TM gap above band 1 of a centred rectangular photonic crystal of square rods, with plane group c2mm

Light in the plane of an infinite crystal obeys −∇²E = (2πν)² εE, for the field perpendicular to the plane, where ν is 1 over the vacuum wavelength. The cell is spanned by perpendicular vectors of lengths 1 and 1.25, with the extra translation (1/2, 1/2). With centres in fractional coordinates, ε = 12 in a square of side 0.32 (parallel to the axes) centred at (0, 0); and ε = 1 elsewhere. Bound max ν₁(k) and min ν₂(k) over the Brillouin zone.

Bounds, including that on |k|, are rounded outwards (lower ones down, upper ones up). So are the percentages that bound gap/midgap, which come from the printed bounds on ν.

Wave vectors are listed in the reciprocal basis, so exp(2πi G·r) is periodic for integers G = (h, j) with h + j even, and |G|² = h² + 0.64j². The squares fill f = 2×0.32²/1.25 ≈ 0.1638 of the cell. So ε has mean 2.802 and Fourier coefficients 11 × f F S, where F is the product of sin x/x at x = π × side × each Cartesian component of G, and S is the mean of exp(−2πi G·r) over the centres. These are the first few, with each entry calculated from unrounded values:

G | G² | F | S | coefficient
(1, 1) | 1.64 | 0.752 | 1 | 1.356
(0, 2) | 2.56 | 0.621 | 1 | 1.120
(2, 0) | 4 | 0.450 | 1 | 0.811
(2, 2) | 6.56 | 0.280 | 1 | 0.504
(1, 3) | 6.76 | 0.232 | 1 | 0.418
(3, 1) | 9.64 | 0.037 | 1 | 0.067
(0, 4) | 10.24 | −0.023 | 1 | −0.042

Write [g] for a function's matrix in the kept plane waves. Ritz's method, with [ε], gives upper bounds. By Cauchy–Schwarz, multiplication by a positive g is at least the operator that is [1/g]⁻¹ on those waves and 0 on the rest. Apply that to g = c − ε, with a constant c > 12. The omitted waves then decouple and see ε = c. So replacing [ε] by c − [1/g]⁻¹ gives lower bounds, so long as each omitted wave has |k + G|² ≥ cν².

For example, at k = (1/2, 1/2) keep the two waves with |k + G|² = 0.41, the next having 1.69. The better standing wave puts 0.1638 + 0.1232 of its square in the squares, so ν₁² ≤ 0.41/(0.2870×12 + 0.7130×1), or ν₁ ≤ 0.315. For ν = 0.265, c ≈ 24.07, and the replacement's larger eigenvalue is c − 1/(0.2870×0.082850 + 0.7130×0.043346) ≈ 5.783, at most |k|²/ν² ≈ 5.838. So ν₁ ≥ 0.265 there.

Symmetry and time reversal leave 1/4 of the zone, a quadrilateral with corners Γ = (0, 0), (0, 1), (41/50, 0) and (9/50, 1). There |k| ≤ 0.820, so c = (least omitted |G| − 0.820)²/0.67², rounded down, serves up to ν = 0.67. Where a coarse search puts the edges:

waves | next G² | c | ν₁ at (0, 1) | ν₂ at (1/2, 1/2) | time
17 | 9.64 | 11.6 | ≤ 0.328, no lower bound | ≤ 0.495, no lower bound | 6 ms
41 | 23.04 | 35.2 | [0.3219, 0.3267] | [0.475, 0.486] | 13 ms
131 | 66.56 | 119 | [0.32579, 0.32646] | [0.4830, 0.4845] | 59 ms
349 | 179.84 | 353 | [0.32628, 0.32642] | [0.48402, 0.48430] | 0.6 s

With 349 waves, the symmetry points and corners have:

k | vacuum ν² | ν₁ | ν₂
Γ | 0, 41/25 (×4) | [0.000, 0.001] | [0.625, 0.627]
(1/2, 1/2) | 0.41 (×2) | [0.286, 0.287] | [0.484, 0.485]
(0, 1) | 16/25 (×2) | [0.326, 0.327] | [0.535, 0.536]
(41/50, 0) | 0.67 (×3) | [0.323, 0.324] | [0.543, 0.545]

The quadratic form is convex in k. So on a triangle, the top Ritz value in the centre's lowest state is greatest at a corner, and bounds ν₁ from above. Five triangles give ν₁ ≤ 0.3853:

corners | its ν there
Γ, (0, 1), (9/50, 1) | 0.1859, 0.3781, 0.3853
Γ, (41/100, 0), (1/2, 1/2) | 0.0662, 0.2295, 0.3508
Γ, (1/2, 1/2), (9/100, 1/2) | 0.0657, 0.3510, 0.2297
(9/100, 1/2), (1/2, 1/2), (9/50, 1) | 0.2635, 0.3010, 0.3606
(41/100, 0), (41/50, 0), (1/2, 1/2) | 0.2616, 0.3587, 0.3023

For ν₂, take the lower-bound form, replace it by its tangent in k at the centre, and add a large penalty, of rank one, on its own lowest state there. The least eigenvalue is then at most ν₂², and concave in k, so it's least at a corner. Five triangles give ν₂ ≥ 0.4277:

corners | its ν there
Γ, (0, 1), (9/50, 1) | 0.4795, 0.4891, 0.4922
Γ, (41/100, 0), (1/4, 1/4) | 0.6188, 0.5360, 0.5462
Γ, (1/2, 1/2), (9/50, 1) | 0.5544, 0.4277, 0.4577
(1/4, 1/4), (41/100, 0), (1/2, 1/2) | 0.5439, 0.5365, 0.4376
(41/100, 0), (41/50, 0), (1/2, 1/2) | 0.5216, 0.5182, 0.4392

Now bisect the worst cell repeatedly, each half keeping its parent's bound if that is better.

triangles | max ν₁ ≤ | min ν₂ ≥ | gap/midgap ≥ | time
2 + 2 | 0.4187 | 0.3945 | not proved | 0.2 s
5 + 5 | 0.3853 | 0.4277 | 10.4% | 0.6 s
20 + 20 | 0.3343 | 0.4759 | 34.9% | 2.3 s
80 + 80 | 0.3265 | 0.4840 | 38.8% | 8.7 s

So 0.3265 < ν < 0.4840 has no TM mode. Conversely ν₁ ≥ 0.32628 at (0, 1) and ν₂ ≤ 0.4843 at (1/2, 1/2), which encloses both edges and limits the ratio to 39.0%. Before rounding, the cutoff's uncertainty in those two levels makes up nearly all of the enclosures' combined width. Those two Ritz states hold 94% and 60% of their electric energy where ε = 12.

TE modes fill this gap: band 1 runs from 0 at Γ to above 0.57 at (0, 1).

With 143 waves and other sizes:

side | max ν₁ | min ν₂
0.26 | [0.363, 0.366] | [0.552, 0.555]
0.3 | [0.336, 0.338] | [0.505, 0.508]
0.34 | [0.315, 0.317] | [0.460, 0.462]
0.38 | [0.299, 0.301] | [0.418, 0.421]

Raising ε anywhere lowers every frequency, so 0.366 < ν < 0.418 stays free of TM modes even if each side errs independently by up to 0.06.